Testing whether energies add for an oscillator with a non-polynomial term in three dimensions

A particle in three dimensions has H = −∇² + V with V = r²/4 − 4/(1 + r²)² (ħ²/2m = 1). E₀ is its lowest energy. The ground state has no node, so work among radial states. Here ∇²ψ = ψ″ + 2ψ′/r, with weight r². Put y = 1/(1 + r²) ∈ (0, 1], so that y′ = −2ry², r² = 1/y − 1 and V = 1/(4y) − 1/4 − 4y². Let e₁ and e₂ be the corresponding energies with V replaced by V₁ = −4y² and by V₂ = 1/(4y) − 1/4. Prove or refute the claim E₀ ≥ e₁ + e₂.

Bounds are rounded outwards (lower ones down, upper ones up). Percentages and bounds on e₁ + e₂ come from the rounded numbers as printed.

Adding the two Hamiltonians counts the kinetic energy twice, so the claim is not automatic. For real W(r), integrating ‖ψ′ + Wψ‖² by parts gives H = A†A + U, with A = d/dr + W and U = V + div W − W², where div W = W′ + 2W/r. As A†A ≥ 0, H ≥ inf U, and a number lies under U if the difference can be written with no negative term.

For V₁. With W = ary, U = (a − a²)y + (a² + 2a − 4)y², and inf U is largest near a = 1.40. For W = 3ry/2,
  div W = 3y/2 + 3y² and W² = 9y/4 − 9y²/4
  U = 5y²/4 − 3y/4
  U + 9/80 = 9/80 − 3y/4 + 5y²/4 = (5/4)(y − 3/10)² ≥ 0
so e₁ ≥ −9/80 > −0.12.

For V₂. With W = ar, U = (1/4 − a²)/y + a² + 3a − 1/4, and inf U is largest near a = 0.500. For W = r/2,
  div W = 3/2 and W² = 1/(4y) − 1/4
  U = 3/2
so e₂ ≥ 3/2 = 1.5.

For V. The state ψ = y^a has ⟨yⁿ⁺¹⟩/⟨yⁿ⟩ = (4a + 2n − 3)/(2(2a + n)), and kinetic energy 3a(4a − 3)/(2(2a + 1)). So ⟨H⟩ = 3a(4a − 3)/(2(2a + 1)) + (2a − 1)/(2(4a − 5)) − 1/4 − (4a − 1)(4a − 3)/(2a(2a + 1)), which has a minimum near a = 1.61, and a = 3/2 gives E₀ ≤ 27/16 + 1 − 1/4 − 5/4 = 19/16 < 1.19.

So E₀ ≤ 1.19 < 1.38 ≤ e₁ + e₂, and the claim is false. Numerically (uncertified) e₁ ≈ −0.041, e₂ ≈ 1.500 and E₀ ≈ 0.702, so the sum is off by 16% of the zero-point energy (4.70).